Confining the equilibrium size of ¹A₁ in two electrons on five charges 3/4 (square pyramid)

Two electrons move in the continuum around fixed point charges: X(1) is the apex of a square pyramid with every edge R, and X(2), X(3), X(4) and X(5) go round its base. In atomic units Ĥ = h₁ + h₂ + 1/r₁₂ + C/R, with h = −∇²/2 − (3/4)/r_X(1) − (3/4)/r_X(2) − (3/4)/r_X(3) − (3/4)/r_X(4) − (3/4)/r_X(5). Here C/R is the centres' exact repulsion, so C is 8·(9/16)/1 + 2·(9/16)/1.414 ≈ 5.30. The point group is C4v, with X(1) at (0, 0, 0.57)R and X(2) at (0.71, 0, −0.14)R and the others placed by symmetry. E(R) is the lowest level in ¹A₁ (totally symmetric). Where is its minimum, with the shape held fixed?

Bounds are rounded outwards (lower ones down, upper ones up), C is rounded down in the bound for small R, and each chord's constant term comes from its rounded slope. Gaps and percentages come from the printed numbers, and the gaps are rounded up.

At each size, h is replaced by certified lower bounds on its levels, and 1/r₁₂ by the smaller (Q r₁₂ Q)⁻¹ on a set Q of orbital pairs. That is Bazley's lower bound on E, and it also gives a ρ below the next level. A normalized ψ of K correlated Gaussians gives the upper bound λ, with residual r = (Ĥ − λ)ψ. For a shift c that makes Ĥ + c positive, (Ĥ − E)(Ĥ − ρ)/(Ĥ + c) ≥ 0. This weighted form of Temple's inequality puts E within the gap μ(ρ + c)/(ρ − λ) of λ, for a certified μ ≥ ⟨r|(Ĥ + c)⁻¹|r⟩, rounded up far enough to cover the rounding of λ. An uncertified scan with a small basis locates the well and guides the choice of sizes. At R = 2.52, where ρ = −0.241 and c = 2.069:

K | λ | weighted gap
8 | −0.7161 | 0.00634·1.828/0.4751 ≤ 0.0244
16 | −0.71833 | 0.00140·1.828/0.47733 ≤ 0.00537
32 | −0.718760 | 0.000241·1.828/0.477760 ≤ 0.000923
64 | −0.718838 | 2.92×10⁻⁵·1.828/0.477838 ≤ 0.000112
128 | −0.7188479 | 3.73×10⁻⁶·1.828/0.4778479 ≤ 0.0000143

The well's lowest upper bound is U = −0.7188479, at R = 2.52. Other sizes, each with its own c, can do with fewer Gaussians where they lie well above that:

R | Bazley | ρ | K | λ | weighted gap | best lower bound L | seconds
1.1 | −0.2101 | 1.036 | 8 | −0.1714 | 0.00570·4.622/1.2074 ≤ 0.0219 | −0.1933 | 8.4
2.05 | −0.7189 | −0.078 | 32 | −0.697965 | 0.000198·2.439/0.619965 ≤ 0.000779 | −0.698744 | 12
2.43 | −0.7330 | −0.217 | 128 | −0.7182573 | 4.86×10⁻⁶·1.854/0.5012573 ≤ 0.0000180 | −0.7182753 | 89
2.503 | −0.7327 | −0.237 | 128 | −0.7188230 | 3.32×10⁻⁶·1.838/0.4818230 ≤ 0.0000127 | −0.7188357 | 100
2.52 | −0.7325 | −0.241 | 128 | −0.7188479 | 3.73×10⁻⁶·1.828/0.4778479 ≤ 0.0000143 | −0.7188622 | 89
2.542 | −0.7321 | −0.246 | 128 | −0.7188250 | 3.42×10⁻⁶·1.801/0.4728250 ≤ 0.0000131 | −0.7188381 | 88
2.61 | −0.7310 | −0.263 | 128 | −0.7183895 | 3.34×10⁻⁶·1.779/0.4553895 ≤ 0.0000131 | −0.7184026 | 78
3 | −0.7177 | −0.333 | 32 | −0.708143 | 0.000227·1.632/0.375143 ≤ 0.000988 | −0.709131 | 14
5 | −0.6156 | −0.471 | 8 | −0.6077 | 0.0123·1.58/0.1367 ≤ 0.1422 | −0.6156 | 6.9
11 | −0.5272 | −0.522 | 8 | −0.5247 | 0.000489·2.297/0.0027 ≤ 0.4161 | −0.5272 | 16
23 | −0.5437 | −0.541 | 8 | −0.54325 | 0.000348·2.529/0.00225 ≤ 0.39116 | −0.5437 | 16
50 | −0.5540 | −0.554 | 8 | −0.55351 | no bound | −0.5540 | 7.0

Scaling lengths by R turns R²Ĥ into a kinetic energy plus R times a fixed potential, so R²E is concave and lies above its chords. Between sizes a and b, R²(E − U) is therefore at least its own chord less |U|(R − a)(b − R). Give each size with L > U the reach w = R√((L − U)/|U|), rounded down. By Cauchy–Schwarz, E stays above U between two sizes whose reaches add up to more than the step between them:

R | L − U | w | w + next w, against the step
1.1 | 0.5255479 | 0.94 | 1.282 > 0.95
2.05 | 0.0201039 | 0.342 | 0.4105 > 0.38
2.43 | 0.0005726 | 0.0685 | 0.0788 > 0.073
2.503 | 0.0000122 | 0.0103 | —
2.52 | −0.0000143 | no reach | —
2.542 | 0.0000098 | 0.00938 | 0.07428 > 0.068
2.61 | 0.0004453 | 0.0649 | 0.4129 > 0.39
3 | 0.0097169 | 0.348 | 2.238 > 2
5 | 0.1032479 | 1.89 | 7.56 > 6
11 | 0.1916479 | 5.67 | 16.97 > 12
23 | 0.1751479 | 11.3 | 35.2 > 27
50 | 0.1648479 | 23.9 | —

For small R, uniting the centres and dropping the electrons' repulsion (1s², charge 15/4) gives E ≥ −14.0625 + 5.2954/R, which is at least 3.58 up to R = 0.3. Its reach there is 0.733, and 1.673 > 0.8 joins it to R = 1.1. For large R, the lowest level of h is above −0.3414 at R = 50 and never falls on stretching (Lieb and Simon), so from there on E ≥ −0.6828 > U. Over all R, then, E is lowest between R = 2.503 and 2.542 (±0.77%). The chords there, rounded down to R²E ≥ 4.5588769 − 3.6206109R and 4.5870782 − 3.6318019R, keep E above −0.718863 and −0.718867, so that minimum is in [−0.718867, −0.7188479]. E is at least −0.5272 at R = 11 and down to −0.55351 or less at 50, so a barrier separates the well from the latter size. Scaling a trial function of kinetic energy T from its own size a gives E(R) ≤ T(a/R)² + (λ − T)(a/R). That is weakest between R = 5 and 11, where T = 0.3953 and 0.5534, and keeps E below −0.459 all the way. So the barrier is between 0.1916479 and 0.259867 high. The minimum is between 0.1563479 and 0.156367 below separated centres with one 1s electron on a charge 3/4 and one 1s electron on another charge 3/4 (−9/32 − 9/32 = −0.5625), a depth known to ±0.0061%. Other ways of breaking up, or of changing shape, may lie lower. Bazley's bounds alone first exceed U at R = 1.1 and 3, going outwards.